Three-index conditions on a few orbitals: H₂GeCH with Ge–H2 at 2.2 Å, (7e, 7o)

The model geometry is planar Cs, with these bond lengths in Å: Ge–C 1.75; C–H1 1.08; Ge–H2 1.52; Ge–H3 1.53. Angles: H2–Ge–C 121°, H3–Ge–C 123°, H1–C–Ge 152°. Dihedral: H2–Ge–C–H1 180°. From there Ge–H2 is set to 2.2 Å, the pieces moving rigidly. H is the Coulomb Hamiltonian of 7 electrons in the 7 natural orbitals of a ²A′ CASSCF/cc-pVDZ solution, with 17 inner orbitals (13 a′, 4 a″) kept full. This finite model is defined by its integrals in double precision, and its lower bounds say nothing about the continuum.

Orbitals (Cs labels; main atomic weights):
1 (a′): σ(Ge–H3); H3 1s 47%, Ge 4p 26%
2 (a′): σ(Ge–H2); H2 1s 50%, Ge 4p 35%
3 (a″): π(Ge–C); C 2p 53%, Ge 4p 46%
4 (a′): on C; C 2p 86%
5 (a″): π*(Ge–C); Ge 4p 54%, C 2p 46%
6 (a′): σ*(Ge–H2); H2 1s 45%, Ge 4p 23%, Ge 4s 21%
7 (a′): σ*(Ge–H3); Ge 4p 41%, H3 1s 38%

The determinant Φ with occupations |2221000⟩ and unpaired spins up lies at −2114.7278 hartree. E is H's lowest doublet eigenvalue, in millihartree (mEh) from there, and −E will be called the correlation energy. On which orbitals must T1 and T2′ be imposed to mend the DQG lower bound?

Energy bounds are rounded outwards (lower ones down, upper ones up). The gaps and percentages that follow come from the printed numbers.

⟨H⟩ is linear in the one- and two-electron density matrices (the moments), so its minimum under conditions that every state obeys is a lower bound, here certified in interval arithmetic. The minimizing moments are called the optimum. With annihilators a, occupations n = a†a and their total N, ⟨B†B⟩ ≥ 0 for any linear combination B of monomials aa (D), a†a† (Q) or a†a (G). For aaa (T1) or a†aa (T2), the three-electron terms cancel in ⟨B†B + BB†⟩ ≥ 0. T2′ is ⟨B†B + CC†⟩ ≥ 0, where C is of type a†aa and B adds single annihilators to it. With S_z = S = 1/2, the sum rules are ⟨X(N↑ − 4)⟩ = ⟨X(N↓ − 3)⟩ = ⟨XS₊⟩ = 0 for X = 1 or a†a.

Full CI (404 ²A′ functions) gives a state Ψ with the leading weights |2221000⟩ 0.842, |2201200⟩ 0.056, |2021020⟩ 0.046, |2211100⟩ 0.021, |0221002⟩ 0.0046, |2111110⟩ 0.0043 and occupations 1.973, 1.880, 1.847, 1.000, 0.154, 0.123, 0.023. Ψ proves E ≤ −87.654 and is numerically exact, so a lower bound's gap to that is its own slack. DQG gives E ≥ −97.35 in 0.5 s, a gap of 9.696 mEh, or 11% of the correlation energy.

Restricted to k orbitals, T1 and T2′ are matrices with one row for each operator, or C(2k,3) + 2k C(2k,2) + 2k rows. The DQG optimum, with (uncertified) occupations 1.965, 1.871, 1.829, 1.007, 0.162, 0.137, 0.029, violates them by over 10⁻⁵ on 5 of the 21 pairs, 29 of the 35 triples and 35 of the 35 quadruples of orbitals. An eigenvalue is the least value of a condition's mean square over B with coefficients of norm 1. Each line below adds the conditions on one of the most violated sets to DQG, or on all sets of a size at once, as separate matrices.
orbitals | rows | lowest eigenvalue | E ≥ | DQG gap closed
{3,5} | 32 | −0.0018 | −97.33 | 0.2%
{1,7} | 32 | −0.00067 | −97.34 | 0.1%
{2,4,6} | 116 | −0.0041 | −97.31 | 0.4%
{1,2,7} | 116 | −0.0039 | −97.16 | 2.0%
{1,3,5} | 116 | −0.0037 | −97.24 | 1.1%
{2,3,5,6} | 288 | −0.020 | −96.59 | 7.8%
{2,3,4,5} | 288 | −0.012 | −97.09 | 2.7%
{1,2,4,6} | 288 | −0.0075 | −96.84 | 5.3%
{1,2,3,5} | 288 | −0.0072 | −96.87 | 5.0%
all pairs | 672 | – | −97.31 | 0.4%
all triples | 4060 | – | −96.83 | 5.4%

Now grow the best of those quadruples, 2 [σ(Ge–H2)], 3 [π(Ge–C)], 5 [π*(Ge–C)] and 6 [σ*(Ge–H2)], by adding each time the orbital that exposes the lowest eigenvalue. The DQG optimum violates T1 on the set. Take B₁ = a₆↓a₆↑a₃↓ and B₂ = a₆↓a₅↑a₂↓ (braces are anticommutators).
rounded mean of | Ψ | DQG
{B₁†, B₁} = n₃↓n₆↑n₆↓ + (1−n₃↓)(1−n₆↑)(1−n₆↓) = 1 − n₃↓ − n₆↑ − n₆↓ + n₃↓n₆↑ + n₃↓n₆↓ + n₆↑n₆↓ | 0.126 | 0.112
{B₂†, B₂} = n₂↓n₅↑n₆↓ + (1−n₂↓)(1−n₅↑)(1−n₆↓) | 0.009 | 0.002
{B₁†, B₂} = [n₆↓ + (1−n₆↓)]a†₃↓a†₆↑a₅↑a₂↓ = a†₃↓a†₆↑a₅↑a₂↓ | −0.020 | −0.025
In the last column the cross term's size exceeds the Cauchy–Schwarz limit √(0.112×0.002) = 0.015. For B = B₁ + 4B₂, ⟨B†B + BB†⟩ = 0.112 + 16×0.002 − 8×0.025 = −0.056, against 0.110 in Ψ.
The DQG optimum violates T2′ on the set. Take B₁ = a†₅↑a₆↓a₆↑ and B₂ = a†₃↓a₆↓a₂↓.
rounded mean of | Ψ | DQG
{B₁†, B₁} = (1−n₅↑)n₆↑n₆↓ + n₅↑(1−n₆↑)(1−n₆↓) = n₅↑ − n₅↑n₆↑ − n₅↑n₆↓ + n₆↑n₆↓ | 0.1258 | 0.1062
{B₂†, B₂} = n₂↓(1−n₃↓)n₆↓ + (1−n₂↓)n₃↓(1−n₆↓) | 0.0085 | 0.0026
{B₁†, B₂} = [n₆↓ + (1−n₆↓)]a†₃↓a†₆↑a₅↑a₂↓ = a†₃↓a†₆↑a₅↑a₂↓ | −0.0200 | −0.0254
In the last column the cross term's size exceeds the Cauchy–Schwarz limit √(0.1062×0.0026) = 0.0166. For B = B₁ + 3B₂, ⟨B†B + BB†⟩ = 0.1062 + 9×0.0026 − 6×0.0254 = −0.0228, against 0.0823 in Ψ. With 288 rows on {2,3,5,6} (0.7 s), E ≥ −96.59: 7.8% of the DQG gap is closed.

Adding orbital 1, 4 or 7 would expose an eigenvalue of −0.012, −0.011 or −0.0085, so 1 [σ(Ge–H3)] is next. The previous optimum violates T1 on the enlarged set. For B = a₅↓a₃↓a₁↓, {B†, B} = n₁↓n₃↓n₅↓ + (1−n₁↓)(1−n₃↓)(1−n₅↓) = 1 − n₁↓ − n₃↓ − n₅↓ + n₁↓n₃↓ + n₁↓n₅↓ + n₃↓n₅↓ has the mean 0.0013 in Ψ, but −0.0014 in that optimum.
The previous optimum violates T2′ on the enlarged set. Take B₁ = a†₅↑a₂↓a₁↓, B₂ = a†₆↑a₅↓a₁↓ and B₃ = a†₁↑a₅↓a₁↓.
rounded mean of | Ψ | optimum
{B₁†, B₁} = n₁↓n₂↓(1−n₅↑) + (1−n₁↓)(1−n₂↓)n₅↑ = n₅↑ + n₁↓n₂↓ − n₁↓n₅↑ − n₂↓n₅↑ | 0.8480 | 0.8656
{B₂†, B₂} = n₁↓n₅↓(1−n₆↑) + (1−n₁↓)(1−n₅↓)n₆↑ | 0.0644 | 0.0546
{B₃†, B₃} = (1−n₁↑)n₁↓n₅↓ + n₁↑(1−n₁↓)(1−n₅↓) | 0.0027 | 0.0013
{B₁†, B₂} = [n₁↓ + (1−n₁↓)]a†₂↓a†₆↑a₅↓a₅↑ = a†₂↓a†₆↑a₅↓a₅↑ | 0.0000 | 0.0001
{B₁†, B₃} = −[n₁↓ + (1−n₁↓)]a†₁↑a†₂↓a₅↓a₅↑ = −a†₁↑a†₂↓a₅↓a₅↑ | 0.0068 | 0.0367
{B₂†, B₃} = −[n₁↓n₅↓ − (1−n₁↓)(1−n₅↓)]a†₁↑a₆↑ = (1 − n₁↓ − n₅↓)a†₁↑a₆↑ | 0.0006 | 0.0078
For B = B₁ + 2B₂ − 15B₃, the last column gives ⟨B†B + BB†⟩ = 0.8656 + 4×0.0546 + 225×0.0013 + 4×0.0001 − 30×0.0367 − 60×0.0078 = −0.1921, against 1.4731 in Ψ. With 580 rows on {1,2,3,5,6} (0.9 s), E ≥ −95.19: 22% of the DQG gap is closed.

Adding orbital 4 or 7 would expose an eigenvalue of −0.012 or −0.0092, so 4 [on C] is next. The previous optimum violates T1 on the enlarged set. Take B₁ = a₄↑a₃↓a₃↑ and B₂ = a₅↑a₄↓a₃↑.
rounded mean of | Ψ | optimum
{B₁†, B₁} = n₃↑n₃↓n₄↑ + (1−n₃↑)(1−n₃↓)(1−n₄↑) = 1 − n₃↑ − n₃↓ − n₄↑ + n₃↑n₃↓ + n₃↑n₄↑ + n₃↓n₄↑ | 0.9033 | 0.8914
{B₂†, B₂} = n₃↑n₄↓n₅↑ + (1−n₃↑)(1−n₄↓)(1−n₅↑) | 0.0169 | 0.0146
{B₁†, B₂} = [n₃↑ + (1−n₃↑)]a†₃↓a†₄↑a₅↑a₄↓ = a†₃↓a†₄↑a₅↑a₄↓ | 0.1173 | 0.1185
In the last column the cross term's size exceeds the Cauchy–Schwarz limit √(0.8914×0.0146) = 0.1141. For B = B₁ − 7B₂, ⟨B†B + BB†⟩ = 0.8914 + 49×0.0146 − 14×0.1185 = −0.0522, against 0.0892 in Ψ.
The previous optimum violates T2′ on the enlarged set. Take B₁ = a†₁↑a₆↓a₁↓ and B₂ = a†₁↑a₄↓a₁↓.
rounded mean of | Ψ | optimum
{B₁†, B₁} = (1−n₁↑)n₁↓n₆↓ + n₁↑(1−n₁↓)(1−n₆↓) = n₁↑ − n₁↑n₁↓ − n₁↑n₆↓ + n₁↓n₆↓ | 0.0031 | 0.0026
{B₂†, B₂} = (1−n₁↑)n₁↓n₄↓ + n₁↑(1−n₁↓)(1−n₄↓) | 0.0027 | 0.0013
{B₁†, B₂} = [(1−n₁↑)n₁↓ − n₁↑(1−n₁↓)]a†₆↓a₄↓ = −(n₁↑ − n₁↓)a†₆↓a₄↓ | 0.0004 | 0.0026
In the last column the cross term's size exceeds the Cauchy–Schwarz limit √(0.0026×0.0013) = 0.0018. For B = B₁ − B₂, ⟨B†B + BB†⟩ = 0.0026 + 0.0013 − 2×0.0026 = −0.0013, against 0.0050 in Ψ. With 1,024 rows on {1,2,3,4,5,6} (2.2 s), E ≥ −92.95: 45% of the DQG gap is closed.

Orbital 7 [σ*(Ge–H3)] comes last. With 1,652 rows on {1,2,3,4,5,6,7} (6.5 s), E ≥ −87.936: 97% of the DQG gap is closed, and 0.282 mEh (0.32% of the correlation energy) is left.

Leaving one orbital out loses part of the full gain, from DQG to T1 and T2′ on all orbitals:
orbital | occupation in Ψ | E ≥ | share of the full gain lost
1 [σ(Ge–H3)] | 1.973 | −93.45 | 59%
2 [σ(Ge–H2)] | 1.880 | −93.78 | 62%
3 [π(Ge–C)] | 1.847 | −92.92 | 53%
4 [on C] | 1.000 | −92.56 | 49%
5 [π*(Ge–C)] | 0.154 | −92.81 | 52%
6 [σ*(Ge–H2)] | 0.123 | −93.51 | 59%
7 [σ*(Ge–H3)] | 0.023 | −92.95 | 53%